The critical coupling of a confined well on the half-line

(a) A particle on the half-line is kept in 0 < x < 1, with ψ(0) = 0 and ψ = 0 at x = 1. It has H = p² − λv, with ħ = 1 and v = x. Enclose the coupling λ₁ above which it has a negative level.
(b) As in (a), with v = x².
(c) As in (a), with v = x³.

Bounds are rounded outwards (lower ones down, upper ones up), and β is rounded up. Gaps and percentages come from the rounded numbers as printed.

(a) Writing ψ = xf(x) makes f a radial function in 3 dimensions, with ∇²f = f″ + 2f′/x and weight x². The wall sets f(1) = 0. Let G invert f ↦ −∇²f; here Gxⁿ = (1 − xⁿ⁺²)/((n + 2)(n + 3)). Then 1/λ₁ is the top eigenvalue of the positive Birman–Schwinger operator K = Gv. The trace of K is (Gv)(0) = 1/12, so λ₁ ≥ 12.

For f > 0 and g = Kf, −∇²g = vf, so Barta's inequality and the Rayleigh quotient of g give inf f/g ≤ λ₁ ≤ ∫vfg/∫vg². Integrals use ∫xⁿ = 1/(n + 3) with the weight.

With f = 1, vf = x and g = (1/12)h, where h = 1 − x³.
  (1 − x)(1 + x + x²)(f/g − 12) = 12x³ ≥ 0
  ∫vfh = 1/4 − 1/7 = 3/28
  ∫vh² = 1/4 − 2/7 + 1/10 = 9/140
So λ₁ ≥ 12 and λ₁ ≤ 12·(3/28)/(9/140) = 20.

With f = 1 − x³, vf = x − x⁴ and g = (1/84)h, where h = 5 − 7x³ + 2x⁶.
  (5 − 2x³)(f/g − 84/5) = 168x³/5 ≥ 0
  ∫vfh = 5/4 − 12/7 + 9/10 − 2/13 = 513/1820
  ∫vh² = 25/4 − 10 + 69/10 − 28/13 + 1/4 = 81/65
So λ₁ ≥ 84/5 = 16.8 and λ₁ ≤ 84·(513/1820)/(81/65) = 19.

With f = 5 − 7x³ + 2x⁶, vf = 5x − 7x⁴ + 2x⁷ and g = (1/180)h, where h = 49 − 75x³ + 30x⁶ − 4x⁹.
  (49 − 26x³ + 4x⁶)(f/g − 55/3) = 5/3 + 350x³/3 − 220x⁶/3 = x³(1 − x)(220/3 + 220x/3 + 220x²/3) + 130x³/3 + 5/3 ≥ 0
  ∫vfh = 245/4 − 718/7 + 773/10 − 380/13 + 11/2 − 8/19 = 408969/34580
  ∫vh² = 2401/4 − 1050 + 1713/2 − 4892/13 + 375/4 − 240/19 + 8/11 = 610173/5434
So λ₁ ≥ 55/3 > 18.3333 and λ₁ ≤ 180·(408969/34580)/(610173/5434) = 4114/217 < 18.9586.

By the trace, K's other eigenvalues are at most 1/12 − 217/4114 ≤ 0.031 = β. This f has ∫vf² = 25/4 − 10 + 69/10 − 28/13 + 1/4 = 81/65, and Temple's inequality for K gives λ₁ ≥ (∫vfg − β∫vf²)/(∫vg² − β∫vfg) = (45441/691600 − 0.031·(81/65))/(7533/2173600 − 0.031·(45441/691600)) > 18.9476.

So 18.9476 ≤ λ₁ ≤ 18.9586, a gap of 0.058% of λ₁ itself. Numerically (uncertified) λ₁ ≈ 18.95627. On the same scale the lower bounds 12.0000, 12.0000, 16.8000, 18.3333 and 18.9476 miss it by 37%, 37%, 11%, 3.3% and 0.046%, and the upper bounds 20.0000, 19.0000 and 18.9586 by 5.5%, 0.23% and 0.012%.

(b) The trace of K is (Gv)(0) = 1/20, so λ₁ ≥ 20.

With f = 1, vf = x² and g = (1/20)h, where h = 1 − x⁴.
  (1 − x)(1 + x)(1 + x²)(f/g − 20) = 20x⁴ ≥ 0
  ∫vfh = 1/5 − 1/9 = 4/45
  ∫vh² = 1/5 − 2/9 + 1/13 = 32/585
So λ₁ ≥ 20 and λ₁ ≤ 20·(4/45)/(32/585) = 65/2 = 32.5.

With f = 1 − x⁴, vf = x² − x⁶ and g = (1/360)h, where h = 13 − 18x⁴ + 5x⁸.
  (13 − 5x⁴)(f/g − 83/3) = 1/3 + 415x⁴/3 ≥ 0
  ∫vfh = 13/5 − 31/9 + 23/13 − 5/17 = 6272/9945
  ∫vh² = 169/5 − 52 + 454/13 − 180/17 + 25/21 = 169984/23205
So λ₁ ≥ 83/3 > 27.666 and λ₁ ≤ 360·(6272/9945)/(169984/23205) = 5145/166 < 30.994.

By the trace, K's other eigenvalues are at most 1/20 − 166/5145 ≤ 0.018 = β. This f has ∫vf² = 1/5 − 2/9 + 1/13 = 32/585, and Temple's inequality for K gives λ₁ ≥ (∫vfg − β∫vf²)/(∫vg² − β∫vfg) = (784/447525 − 0.018·(32/585))/(2656/46990125 − 0.018·(784/447525)) = 225330/7339 > 30.703.

So 30.703 ≤ λ₁ ≤ 30.994, a gap of 0.94% of λ₁ itself. Numerically (uncertified) λ₁ ≈ 30.9333. On the same scale the lower bounds 20.000, 20.000, 27.666 and 30.703 miss it by 35%, 35%, 11% and 0.74%, and the upper bounds 32.500 and 30.994 by 5.1% and 0.20%.

(c) The trace of K is (Gv)(0) = 1/30, so λ₁ ≥ 30.

With f = 1, vf = x³ and g = (1/30)h, where h = 1 − x⁵.
  (1 − x)(1 + x + x² + x³ + x⁴)(f/g − 30) = 30x⁵ ≥ 0
  ∫vfh = 1/6 − 1/11 = 5/66
  ∫vh² = 1/6 − 2/11 + 1/16 = 25/528
So λ₁ ≥ 30 and λ₁ ≤ 30·(5/66)/(25/528) = 48.

With f = 1 − x⁵, vf = x³ − x⁸ and g = (1/330)h, where h = 8 − 11x⁵ + 3x¹⁰.
  (8 − 3x⁵)(f/g − 165/4) = 495x⁵/4 ≥ 0
  ∫vfh = 4/3 − 19/11 + 7/8 − 1/7 = 625/1848
  ∫vh² = 32/3 − 16 + 169/16 − 22/7 + 9/26 = 10625/4368
So λ₁ ≥ 165/4 = 41.25 and λ₁ ≤ 330·(625/1848)/(10625/4368) = 780/17 < 45.89.

By the trace, K's other eigenvalues are at most 1/30 − 17/780 ≤ 0.012 = β. This f has ∫vf² = 1/6 − 2/11 + 1/16 = 25/528, and Temple's inequality for K gives λ₁ ≥ (∫vfg − β∫vf²)/(∫vg² − β∫vfg) = (125/121968 − 0.012·(25/528))/(425/19027008 − 0.012·(125/121968)) = 43446/955 > 45.49.

So 45.49 ≤ λ₁ ≤ 45.89, a gap of 0.87% of λ₁ itself. Numerically (uncertified) λ₁ ≈ 45.802. On the same scale the lower bounds 30.00, 30.00, 41.25 and 45.49 miss it by 35%, 35%, 9.9% and 0.68%, and the upper bounds 48.00 and 45.89 by 4.8% and 0.19%.